The lowest band of a two-dimensional electron in a stepped magnetic field

H = −∂²/∂x² + (−i∂/∂y − A(x))² acts in the continuum plane. The field B = A′ is 2 for x < 0, 0.5 for 0 < x < 1.5 and 1 for x > 1.5, and A(0) = 0. Enclose E, the bottom of the spectrum.

Bounds are rounded outwards (lower ones down, upper ones up), and the least values of G and the parabolas' minima are rounded down. Gaps come from the printed numbers.

Here A = 2x, ½x and x − 0.75 in turn. For ψ = e^(iky)f(x), the potential for f is (A − k)², with lowest level E(k). The commutator of the two velocities gives H ≥ B ≥ 0.5. Keeping some kinetic energy, H ≥ −0.2775∂²/∂x² + 0.85B, a potential with steps 1.7, 0.425 and 0.85 whose spectrum starts above 0.737.

From above, take f = 3 + 2x − x² on −1 < x < 3, and 0 elsewhere.
x | ∫f² | ∫f′² | ∫Af² | ∫A²f²
−1 to 0 | 53/15 | 28/3 | −29/15 | 172/105
0 to 1.5 | 3393/160 | 3/2 | 10827/1280 | 76707/17920
1.5 to 3 | 1503/160 | 21/2 | 891/80 | 252963/17920
The best k is ⟨A⟩ ≈ 0.5175, with energy 0.6250 + 0.5870 − 0.2678, so E ≤ 0.945.

At k = 0.6, for any continuous F, expanding ∫(f′ + Ff)² ≥ 0 bounds E(k) by the least of G = F′ − F² + (A − 0.6)².
x | F | G | least
below 0 | −1.04 + 1.6x | 0.8784 + 0.928x + 1.44x² | 0.728
0 to 0.25 | −1.04 + 1.44x | 0.7184 + 2.3952x − 1.8236x² | 0.718
0.25 to 0.5 | −0.92 + 0.96x | 0.4736 + 1.1664x − 0.6716x² | 0.723
0.5 to 0.75 | −0.84 + 0.8x | 0.4544 + 0.744x − 0.39x² | 0.728
0.75 to 1 | −0.78 + 0.72x | 0.4716 + 0.5232x − 0.2684x² | 0.713
1 to 1.25 | −0.78 + 0.72x | 0.4716 + 0.5232x − 0.2684x² | 0.706
1.25 to 1.5 | −0.88 + 0.8x | 0.3856 + 0.808x − 0.39x² | 0.720
1.5 to 1.75 | −0.94 + 0.84x | 1.7789 − 1.1208x + 0.2944x² | 0.719
1.75 to 2 | −0.94 + 0.84x | 1.7789 − 1.1208x + 0.2944x² | 0.712
2 to 2.25 | −0.94 + 0.84x | 1.7789 − 1.1208x + 0.2944x² | 0.714
2.25 to 2.5 | −0.85 + 0.8x | 1.9 − 1.34x + 0.36x² | 0.707
above 2.5 | −1.35 + x | 1 | 1.000
So E(0.6) ≥ 0.706, against an uncertified estimate of 0.773. That is weaker than the commutator bound.

Outside −4 ≤ k ≤ 4.75, |A − k| ≥ 4 for 0 ≤ x ≤ 1.5. Any zero of A − k then has 2.5 magnetic lengths of uniform field on each side. Cut out with Neumann ends, that oscillator starts above 0.98|B|, and the potential is higher everywhere else, so E(k) ≥ 0.98. In between, E(k) − k² is a minimum of functions linear in k, so it's concave and lies above its chords. Fine step potentials bound E(k) at each node:
k | E(k) ≥ | parabola below E back to the last node (rounded) | its minimum
−4 | 1.999 | – | –
−2 | 1.953 | k² + 5.9770k + 9.9070 | 0.975 at −2.99
−0.7 | 1.402 | k² + 2.2762k + 2.5053 | 1.210 at −1.14
0 | 0.930 | k² + 0.0257k + 0.9300 | 0.929 at −0.01
0.4 | 0.793 | k² − 0.7425k + 0.9300 | 0.792 at 0.37
0.6 | 0.772 | k² − 1.1050k + 1.0750 | 0.769 at 0.55
0.68 | 0.772 | k² − 1.2800k + 1.1800 | 0.770 at 0.640
0.8 | 0.780 | k² − 1.4133k + 1.2707 | 0.771 at 0.71
1 | 0.808 | k² − 1.6600k + 1.4680 | 0.779 at 0.83
1.4 | 0.892 | k² − 2.1900k + 1.9980 | 0.798 at 1.10
2 | 0.976 | k² − 3.2600k + 3.4960 | 0.839 at 1.63
2.7 | 0.998 | k² − 4.6686k + 6.3131 | 0.864 at 2.33
3.4 | 0.999 | k² − 6.0986k + 10.1741 | 0.875 at 3.05
4.1 | 0.999 | k² − 7.5000k + 14.9390 | 0.876 at 3.75
4.75 | 0.999 | k² − 8.8500k + 20.4740 | 0.893 at 4.43
The weakest stretch, 0.4 to 0.6, gives E ≥ 0.769.

Finite elements at k = 0.642 give E ≤ 0.772418. Adding nodes where the bound is weakest, with each E(k) bounded to five places:
nodes | weakest k | lower | gap/max abs(B) | seconds
2 | 0.43 | −18 | 9.4 | 0.8
4 | −1.87 | −2.6 | 1.7 | 1
7 | −0.74 | 0.37 | 0.20 | 2
11 | 1.42 | 0.63 | 0.071 | 3
16 | 0.64 | 0.7713 | 5.6e-4 | 5
20 | 0.66 | 0.772326 | 4.6e-5 | 6
With 20 nodes, the parabolas stay above the unrounded upper bound outside [0.6, 0.68], so any minimizing k lies there.

At k = 0.642, ⟨x⟩ ≈ 1.17, ⟨(A − k)²⟩ ≈ 0.312 and E″ ≈ 0.68, and the regions hold 0.0560, 0.6160 and 0.3280 of the state (uncertified). The band dips at least 0.227 below the bulk Landau level 1.